Borromean windows of AAABC and its parts, in Gaussian wells

Particles move in the three-dimensional continuum at zero total momentum, with H = Σkᵢpᵢ² + gΣxᵢⱼ v(rᵢⱼ), p = −i∇ and v(r) = −exp(−r²). Here k = ħ²/2m is 1 for A, 1/2 for B and 1 for C, and x is 0 for AA, 1 for AB, 1.1 for AC and 0 for BC. Like particles are bosons. For AAB, AAC, ABC, AAAB, AAAC, AABC and AAABC, numbered as written, bound the critical g above which H has negative spectrum. Which can be bound while none of their parts is?

Bounds are rounded outwards (lower ones down, upper ones up), which can only narrow a proved window. The table's ratios come from the printed bounds, and are also rounded outwards.

Counting nodes at zero energy shows that p² + gv first binds at g₀ ∈ [2.684, 2.6841]. So a pair binds at g₀(kᵢ + kⱼ)/x, which is in [4.026, 4.027] for AB and [4.880, 4.881] for AC.
If the kinetic energy T is at least Σaᵢⱼpᵢⱼ², with each pᵢⱼ conjugate to rᵢⱼ, then H ≥ 0 for g ≤ g₀ min(a/x). The naive shares (kᵢ + kⱼ)/(number of bodies − 1) drop each pair's overall motion, and Hall and Post's (kᵢ + kⱼ)(mᵢ + mⱼ)/Σm do not. Better still, take a simplex with squared edges Dᵢⱼ, put (Dⱼₗ − Dᵢₗ)/2Dᵢⱼ of each spectator's pₗ into pᵢⱼ, match T whenever pᵢ = −pⱼ and the rest vanish, and tune D until a is nearly proportional to x. Shares and their equations are exact rationals, used unrounded, and decimals of a/x are rounded down. In the other direction, a trial state has negative energy above g = ⟨T⟩/⟨−Σxv⟩.

AAB. For AB, the naive a/x = 3/4 gives 2.013, and Hall and Post's 9/8 gives 3.019. Edges D₁₂ = 43 and D₁₃ = 26 give p₁₂ = (p₁ − p₂)/2 and p₁₃ = (p₁ − p₃)/2 − (17/52)p₂. Matching needs
a₁₂ + 1.3676 a₁₃ ≈ 2
(1/4) a₁₂ + 1.0300 a₁₃ ≈ 1.5
so T ≈ 0.01236 p₁₂² + 1.453 (p₁₃² + p₂₃²). Now a/x ≥ 1.453, and nothing binds up to 3.899. A Gaussian with ⟨r²⟩ ≈ (4.97, 3.00) has ⟨T⟩ ≤ 2.186 and ⟨Σxv⟩ ≤ −0.3849, so its energy is negative from g = 5.680.

AAC. For AC, the naive a/x = 10/11 gives 2.440, and Hall and Post's 40/33 gives 3.253. Edges D₁₂ = 38 and D₁₃ = 26 give p₁₂ = (p₁ − p₂)/2 and p₁₃ = (p₁ − p₃)/2 − (3/13)p₂. Matching needs
a₁₂ + (361/338) a₁₃ = 2
(1/4) a₁₂ + (725/676) a₁₃ = 2
so T = (4/363) p₁₂² + (676/363) (p₁₃² + p₂₃²). Now a/x ≥ 1.692, and nothing binds up to 4.541. A Gaussian with ⟨r²⟩ ≈ (4.39, 3.00) has ⟨T⟩ ≤ 2.800 and ⟨Σxv⟩ ≤ −0.4233, so its energy is negative from g = 6.615.

ABC. For AB and AC, the naive a/x = (3/4, 10/11) gives 2.013, and Hall and Post's (9/8, 10/11) gives 2.440. Edges D₁₂ = 29, D₁₃ = 99 and D₂₃ = 98 give p₁₂ = (p₁ − p₂)/2 − (1/58)p₃, p₁₃ = (p₁ − p₃)/2 + (23/66)p₂ and p₂₃ = (p₂ − p₃)/2 + (5/14)p₁. Matching needs
a₁₂ + 0.0230 a₁₃ + (1/49) a₂₃ ≈ 1.5
0.2675 a₁₂ + a₁₃ + (36/49) a₂₃ ≈ 2
0.2331 a₁₂ + 0.7199 a₁₃ + a₂₃ ≈ 1.5
so T ≈ 1.463 p₁₂² + 1.607 p₁₃² + 0.002058 p₂₃². Now a/x ≥ (1.463, 1.460), and nothing binds up to 3.918. A Gaussian with ⟨r²⟩ ≈ (2.49, 4.06, 4.54) has ⟨T⟩ ≤ 2.241 and ⟨Σxv⟩ ≤ −0.3846, so its energy is negative from g = 5.827.

AAAB. For AB, the naive a/x = 1/2 gives 1.342, and Hall and Post's 9/10 gives 2.415. Edges D₁₂ = 67 and D₁₄ = 40 give p₁₂ = (p₁ − p₂)/2 and p₁₄ = (p₁ − p₄)/2 − (27/80)(p₂ + p₃). Matching needs
(3/2) a₁₂ + 1.4028 a₁₄ ≈ 2
(1/2) a₁₂ + 1.0528 a₁₄ ≈ 1.5
so T ≈ 0.001602 (p₁₂² + p₁₃² + p₂₃²) + 1.424 (p₁₄² + p₂₄² + p₃₄²). Now a/x ≥ 1.423, and nothing binds up to 3.819. A Gaussian with ⟨r²⟩ ≈ (5.03, 3.00) has ⟨T⟩ ≤ 3.207 and ⟨Σxv⟩ ≤ −0.5773, so its energy is negative from g = 5.556.

AAAC. For AC, the naive a/x = 20/33 gives 1.626, and Hall and Post's 10/11 gives 2.440. Edges D₁₂ = 136 and D₁₄ = 91 give p₁₂ = (p₁ − p₂)/2 and p₁₄ = (p₁ − p₄)/2 − (45/182)(p₂ + p₃). Matching needs
(3/2) a₁₂ + 1.1168 a₁₄ ≈ 2
(1/2) a₁₂ + 1.1278 a₁₄ ≈ 2
so T ≈ 0.01939 (p₁₂² + p₁₃² + p₂₃²) + 1.765 (p₁₄² + p₂₄² + p₃₄²). Now a/x ≥ 1.604, and nothing binds up to 4.305. A Gaussian with ⟨r²⟩ ≈ (4.50, 3.00) has ⟨T⟩ ≤ 4.000 and ⟨Σxv⟩ ≤ −0.6350, so its energy is negative from g = 6.300.

AABC. For AB and AC, the naive a/x = (1/2, 20/33) gives 1.342, and Hall and Post's (9/10, 8/11) gives 1.952. Edges D₁₂ = 95, D₁₃ = 65, D₁₄ = 91 and D₃₄ = 86 give p₁₂ = (p₁ − p₂)/2, p₁₃ = (p₁ − p₃)/2 − (3/13)p₂ − (1/26)p₄, p₁₄ = (p₁ − p₄)/2 − (2/91)p₂ + (3/26)p₃ and p₃₄ = (p₃ − p₄)/2 + (13/86)(p₁ + p₂). Matching needs
a₁₂ + 1.0680 a₁₃ + 0.5449 a₁₄ ≈ 2
(1/4) a₁₂ + 1.0725 a₁₃ + 0.1668 a₁₄ + 0.1217 a₃₄ ≈ 1.5
(1/4) a₁₂ + (17/52) a₁₃ + 1.2285 a₁₄ + 0.4240 a₃₄ ≈ 2
0.4260 a₁₃ + 0.7574 a₁₄ + a₃₄ ≈ 1.5
so T ≈ 0.01519 p₁₂² + 1.192 (p₁₃² + p₂₃²) + 1.307 (p₁₄² + p₂₄²) + 0.002473 p₃₄². Now a/x ≥ (1.191, 1.188), and nothing binds up to 3.188. A Gaussian with ⟨r²⟩ ≈ (3.81, 2.68, 3.45, 3.33) has ⟨T⟩ ≤ 3.723 and ⟨Σxv⟩ ≤ −0.7976, so its energy is negative from g = 4.668.

AAABC. For AB and AC, the naive a/x = (3/8, 5/11) gives 1.006, and Hall and Post's (3/4, 20/33) gives 1.626. Edges D₁₂ = 122, D₁₄ = 82, D₁₅ = 104 and D₄₅ = 88 give p₁₂ = (p₁ − p₂)/2, p₁₄ = (p₁ − p₄)/2 − (10/41)(p₂ + p₃) − (4/41)p₅, p₁₅ = (p₁ − p₅)/2 − (9/104)(p₂ + p₃) + (3/104)p₄ and p₄₅ = (p₄ − p₅)/2 + (1/8)(p₁ + p₂ + p₃). Matching needs
(3/2) a₁₂ + 1.1068 a₁₄ + 0.6881 a₁₅ ≈ 2
(1/2) a₁₂ + 1.1312 a₁₄ + 0.2486 a₁₅ + (9/64) a₄₅ ≈ 1.5
(1/2) a₁₂ + 0.3999 a₁₄ + 1.3419 a₁₅ + (25/64) a₄₅ ≈ 2
0.4859 a₁₄ + 0.8390 a₁₅ + a₄₅ ≈ 1.5
so T ≈ 0.01346 (p₁₂² + p₁₃² + p₂₃²) + 1.063 (p₁₄² + p₂₄² + p₃₄²) + 1.167 (p₁₅² + p₂₅² + p₃₅²) + 0.003975 p₄₅². Now a/x ≥ (1.063, 1.061), and nothing binds up to 2.847. A Gaussian with ⟨r²⟩ ≈ (4.02, 2.74, 3.33, 2.85) has ⟨T⟩ ≤ 5.015 and ⟨Σxv⟩ ≤ −1.202, so its energy is negative from g = 4.173.

Sums of correlated Gaussians (their number and time in brackets) give upper bounds. A cluster also has negative spectrum once any part of it does, which gives the better upper bound 4.027 for AAB (from AB) and 4.027 for ABC (from AB). The last column is the critical g relative to the g at which one of the cluster's pairs first binds, so it is at most 1.
cluster | critical g ≥ | ≤, small basis | ≤, large basis | ratio
AAB | 3.899 | 4.036 (8, 0.1 s) | 4.028 (32, 1.2 s) | [0.968, 1.000]
AAC | 4.541 | 4.891 (8, 0.1 s) | 4.845 (32, 1.1 s) | [0.930, 0.993]
ABC | 3.918 | 4.050 (8, 0.1 s) | 4.032 (32, 0.7 s) | [0.972, 1.000]
AAAB | 3.819 | 4.087 (6, 0.2 s) | 4.021 (28, 2.7 s) | [0.948, 0.999]
AAAC | 4.305 | 4.849 (6, 0.2 s) | 4.777 (28, 2.5 s) | [0.881, 0.979]
AABC | 3.188 | 3.879 (10, 0.2 s) | 3.847 (48, 4.1 s) | [0.791, 0.956]
AAABC | 2.847 | 3.580 (6, 0.3 s) | 3.546 (28, 6.3 s) | [0.706, 0.881]
For AAB no window below the pair's 4.026 is proved. AAC is bound with no bound part for 4.845 < g ≤ 4.880. For ABC no window below the pair's 4.026 is proved. AAAB has negative spectrum before any pair does, but AAB is only excluded up to 3.899, so which of them binds first is undecided. AAAC has negative spectrum before any pair does, but AAC is only excluded up to 4.541, so which of them binds first is undecided. AABC is bound with no bound part for 3.847 < g ≤ 3.899. AAABC has negative spectrum before any pair does, but AABC is only excluded up to 3.188, so which of them binds first is undecided.